The order of the low levels of BeLiHe⁷⁺ (line, R = 0.5 bohr)

Two electrons move in the continuum around fixed nuclei: Be, He and Li lie on a line in that order, with spacing R, where R = 0.5. In atomic units Ĥ = h₁ + h₂ + 1/r₁₂, with h = −∇²/2 − 4/r_Be − 2/r_He − 3/r_Li. Energies omit the nuclear repulsion, 6/0.5 + 8/0.5 + 12/1 = 40. The point group is C∞v, of whose rotations about the z axis only multiples of 45° are used to sort the states. Levels are numbered 1¹Σ⁺, 2¹Σ⁺, … in each sector. How much of their order can be proved?

Bounds are rounded outwards (lower ones down, upper ones up). Gaps come from the printed numbers.

The states of h below −1.92 are counted by the eigenvalues above 1 of its Birman–Schwinger kernel. Expanding that in 1950 Sturmians, with a bound on the rest, shows that eigenvalue number 31 is at most 0.976, so there are only 30: 10×σ + 6×π + 3×δ + φ. Gaussian orbitals |i⟩ approximate those, and 3×σ + 2×π more allow for correlation. Bounds on their residuals prove h ≥ Σ eᵢ|i⟩⟨i| − 1.92(1 − P), where P projects on all 37. These are the main ones used below, with their radius about the centre of charge, their mean inverse distance from each kind of centre (which shows where they sit) and their e:

orbital | √⟨r²⟩ | ⟨1/r_Be⟩ | ⟨1/r_He⟩ | ⟨1/r_Li⟩ | e
1σ | 0.500 | 3.40 | 2.68 | 1.49 | −15.836
2σ | 0.646 | 2.07 | 2.06 | 2.84 | −11.914
1π | 0.866 | 1.34 | 1.47 | 1.18 | −7.201
3σ | 0.974 | 1.46 | 1.87 | 1.57 | −6.524
4σ | 1.2 | 1.30 | 1.08 | 1.11 | −5.574
5σ | 1.5 | 0.92 | 0.88 | 0.98 | −4.617

Without repulsion a configuration has its bare energy, the sum of its e. A state with an electron outside P is only known to lie above −15.836 − 1.92 = −17.756, a ceiling on every bound from these orbitals. Bazley's projection restores part of the repulsion: by Cauchy–Schwarz, 1/r₁₂ is at least the operator that is (Q r₁₂ Q)⁻¹ on a set Q of configurations and 0 elsewhere, so that replacement lowers every level. Here Q holds all 1369 products, and the true Ĥ in the same space gives upper bounds (14 s). Each gap is relative to the level's distance below the one-electron ion at −15.831.

level | leading configuration (uncertified) | its bare energy | lower | upper | gap
1¹Σ⁺ | (1σ)² 98% | −15.836 − 15.836 = −31.672 | −29.655 | −29.502 | 1.1%
1³Σ⁺ | 1σ 2σ over 99% | −15.836 − 11.914 = −27.750 | −26.556 | −26.529 | 0.25%
2¹Σ⁺ | 1σ 2σ 97% | −15.836 − 11.914 = −27.750 | −25.873 | −25.676 | 2.0%
3¹Σ⁺ | (2σ)² 94% | −11.914 − 11.914 = −23.828 | −22.209 | −22.051 | 2.5%
1³Π | 1σ 1π 99% | −15.836 − 7.201 = −23.037 | −21.889 | −21.854 | 0.58%
1¹Π | 1σ 1π 98% | −15.836 − 7.201 = −23.037 | −21.720 | −21.631 | 1.5%
2³Σ⁺ | 1σ 3σ 97% | −15.836 − 6.524 = −22.360 | −21.253 | −21.208 | 0.84%
4¹Σ⁺ | 1σ 3σ 85% | −15.836 − 6.524 = −22.360 | −21.006 | −20.871 | 2.7%
3³Σ⁺ | 1σ 4σ 97% | −15.836 − 5.574 = −21.410 | −20.455 | −20.412 | 0.94%
5¹Σ⁺ | 1σ 4σ 86% | −15.836 − 5.574 = −21.410 | −20.353 | −20.210 | 3.3%
4³Σ⁺ | 1σ 5σ 98% | −15.836 − 4.617 = −20.453 | −19.698 | −19.673 | 0.65%

The same calculation puts every other level at −19.654 or above, so exactly 5·1 + 1·2 + 4·3 + 1·6 = 25 states lie lower, counting each level's spin and spatial degeneracy. The proved order is 1¹Σ⁺ < 1³Σ⁺ < 2¹Σ⁺ < 3¹Σ⁺ < 1³Π < 1¹Π < 2³Σ⁺ < 4¹Σ⁺ < 3³Σ⁺ < 5¹Σ⁺ < 4³Σ⁺.

Separate Temple–Lehmann bounds with correlated Gaussians narrow 1¹Σ⁺ to [−29.511247, −29.511116], 1³Σ⁺ to [−26.5313433, −26.5312435] and 1³Π to [−21.85839, −21.85727].

Where one configuration makes up at least half of both a triplet and a singlet of the same symmetry, the best of these enclosures test Hund's rule. The means are those of the pure configuration in each spin:

configuration | levels | ⟨r₁₂⟩ | ⟨1/r₁₂⟩ | singlet − triplet | lower level
1σ 2σ | 1³Σ⁺, 2¹Σ⁺ | 0.926, 0.655 | 1.23, 2.14 | [0.6582435, 0.8553433] | triplet
1σ 1π | 1³Π, 1¹Π | 0.968, 0.868 | 1.21, 1.49 | [0.13727, 0.22739] | triplet
1σ 3σ | 2³Σ⁺, 4¹Σ⁺ | 1.02, 0.966 | 1.19, 1.59 | [0.202, 0.382] | triplet
1σ 4σ | 3³Σ⁺, 5¹Σ⁺ | 1.17, 1.15 | 1.00, 1.17 | [0.059, 0.245] | triplet